Bounds from concavity in the Hubbard model with exchange on a chain with triangles, four-rings and five sites per cell at n = 1

Spin-½ electrons move on an infinite one-dimensional lattice with sites A, B, C, D and E in each cell. Each cell's bonds, with the far end's cell offset in brackets, are of four types:
  α: A–B, A–D, B–E, D–E
  β: A–C, C–E
  γ: B–D
  δ: A–C(1), C–E(1)
Coordination numbers are 4 for A, C and E, and 3 for B and D.

  H = Σ_bonds [−t T_ij + J S_i·S_j] + Σ_sites U d_i,

with T_ij = Σ_σ (c†_iσ c_jσ + h.c.), n_i = n_i↑ + n_i↓, d_i = n_i↑ n_i↓ and S_i the spin at i. Here t = 1, J = 0.5 and U = 8. There is n = 1 electron per site, and e is the ground-state energy per site. What do energy bounds at other values of J prove about w = ⟨∂H/∂J⟩ per site, in any ground state at J = 0.5?

Bounds on e and w are rounded outwards (lower ones down, upper ones up). Gaps come from the printed numbers.

Here w = 0.8⟨S_i·S_j on α bonds⟩ + 0.4⟨S_i·S_j on β bonds⟩ + 0.2⟨S_i·S_j on γ bonds⟩ + 0.4⟨S_i·S_j on δ bonds⟩, averaged over equivalent terms. The ground state at J = 0.5 is a trial state at any other J, so e(J) ≤ e(0.5) + (J − 0.5)w. A lower bound at a larger J therefore limits w from below, and one at a smaller J from above.

Lower bounds come from Anderson's argument. In a symmetry-averaged state equivalent terms have equal means, so one cell of H − μ Σ n_i has the same mean as any cluster operator h with the same total coefficient for each type of term. That mean is at least the lowest level of h over all particle numbers, or the sum of these if several clusters share h. The equivalent sites are A ~ E and B ~ D. The coefficients are optimized on the sites A0 B0 C0 D0 (I) and A0 C0 C1 E1 (II), and then on A0 C0 A1 B1 C1 D1 E1 E2, there with T_ij and S_i·S_j allowed on further pairs, in 11 s a point. Sites are named by position, so B1 is site B of cell 1. Upper bounds are from matrix-product states of bond dimension up to 56. The gap between the two is given relative to the energy that the upper bound gains over uncorrelated sites, filled at random so as to minimize just the on-site terms. These have energy 0.

At J = 0.5, with sites numbered from 1 as listed, the coefficients on four sites, at μ = 3.25, round to
  h on I = −4(T_12 + T_14)/2 − 0.53 T_13 − T_24 + 2(S_1·S_2 + S_1·S_4)/2 + 0.68 S_1·S_3 + 0.5 S_2·S_4 + 11.01 d_1 + 16(d_2 + d_4)/2 − 0.2 d_3 − 5.2 n_1 − 6.5(n_2 + n_4)/2 + 0.1 n_3.
  h on II = −1.47(T_12 + T_34)/2 − 2(T_13 + T_24)/2 + 0.32(S_1·S_2 + S_3·S_4)/2 + (S_1·S_3 + S_2·S_4)/2 + 4.99(d_1 + d_4)/2 + 8.2(d_2 + d_3)/2 − 1.3(n_1 + n_4)/2 − 3.35(n_2 + n_3)/2.
With 0, 1, 2, … electrons the lowest levels are about 0.00, −7.61, −13.52, −14.679, −14.678, −14.679, −10.18, −4.20, 3.61 on I; 0.00, −2.97, −5.56, −6.55, −7.316, −5.48, −3.54, −0.004, 3.89 on II. The proved minima give e ≥ [−14.6794 − 7.3160 + 3.25 × 5]/5 ≥ −1.150. A separate certificate, not shown, has less rounded coefficients, and its own minima over all particle numbers give −1.149.

At J = 1, the coefficients on four sites, at μ = 3.28, round to
  h on I = −4(T_12 + T_14)/2 − 0.59 T_13 − T_24 + 4(S_1·S_2 + S_1·S_4)/2 + 1.13 S_1·S_3 + S_2·S_4 + 11.11 d_1 + 16(d_2 + d_4)/2 − 0.33 d_3 − 5.28 n_1 − 6.56(n_2 + n_4)/2 + 0.16 n_3.
  h on II = −1.41(T_12 + T_34)/2 − 2(T_13 + T_24)/2 + 0.87(S_1·S_2 + S_3·S_4)/2 + 2(S_1·S_3 + S_2·S_4)/2 + 4.89(d_1 + d_4)/2 + 8.33(d_2 + d_3)/2 − 1.28(n_1 + n_4)/2 − 3.44(n_2 + n_3)/2.
The levels are about 0.00, −7.68, −14.23, −15.559, −15.563, −15.570, −10.94, −4.40, 3.42 on I; 0.00, −2.97, −5.71, −6.89, −8.051, −5.84, −3.74, −0.08, 3.78 on II. The proved minima give e ≥ [−15.5702 − 8.0513 + 3.28 × 5]/5 ≥ −1.445. A separate certificate with less rounded coefficients gives −1.443.

The table's other lower bounds, including all those on 8 sites, come from separate certificates that are not shown. Unless stated otherwise, what follows uses the better lower bound in each row.
J | lower bound, 4 sites | lower bound, 8 sites | upper bound | gap
0 | −0.866 | −0.491 | – | –
0.125 | −0.934 | −0.545 | – | –
0.25 | −1.005 | −0.600 | −0.542 | 11%
0.375 | −1.077 | −0.656 | – | –
0.5 | −1.149 | −0.713 | −0.654 | 9.0%
0.75 | −1.295 | −0.828 | – | –
1 | −1.443 | −0.946 | −0.883 | 7.1%
1.5 | −1.745 | −1.188 | – | –
2 | −2.052 | −1.435 | – | –

The chords from J = 0.5 are:
  to 0: w ≤ (−0.654 + 0.491)/0.5 ≤ −0.326
  to 0.125: w ≤ (−0.654 + 0.545)/0.375 ≤ −0.290
  to 0.25: w ≤ (−0.654 + 0.600)/0.25 ≤ −0.216
  to 0.375: w ≤ (−0.654 + 0.656)/0.125 ≤ 0.016
  to 0.75: w ≥ (−0.828 + 0.654)/0.25 ≥ −0.696
  to 1: w ≥ (−0.946 + 0.654)/0.5 ≥ −0.584
  to 1.5: w ≥ (−1.188 + 0.654) ≥ −0.534
  to 2: w ≥ (−1.435 + 0.654)/1.5 ≥ −0.521
So −0.521 ≤ w ≤ −0.326, from J = 2 and 0. The trial state has −0.453 (uncertified). With four sites the range is −0.932 to 0.424. The short chord to 0.75 is not the best, and over so small a step the gap 0.059 amounts to 0.24 in w.

At J = 0.25 the best chords go to 2 and 0: w ≥ (−1.435 + 0.542)/1.75 ≥ −0.511 and w ≤ (−0.542 + 0.491)/0.25 ≤ −0.204, against −0.446 in the trial state.
At J = 1 the best chords go to 2 and 0: w ≥ (−1.435 + 0.883) ≥ −0.552 and w ≤ (−0.883 + 0.491) ≤ −0.392, against −0.463 in the trial state.
These two ranges overlap, so they do not prove that w changes at all. Concavity also fills in the table: e(0.625) is at least the average of −0.713 and −0.828, so at least −0.771, and at most −0.654 + 0.125 × (−0.326) ≤ −0.694.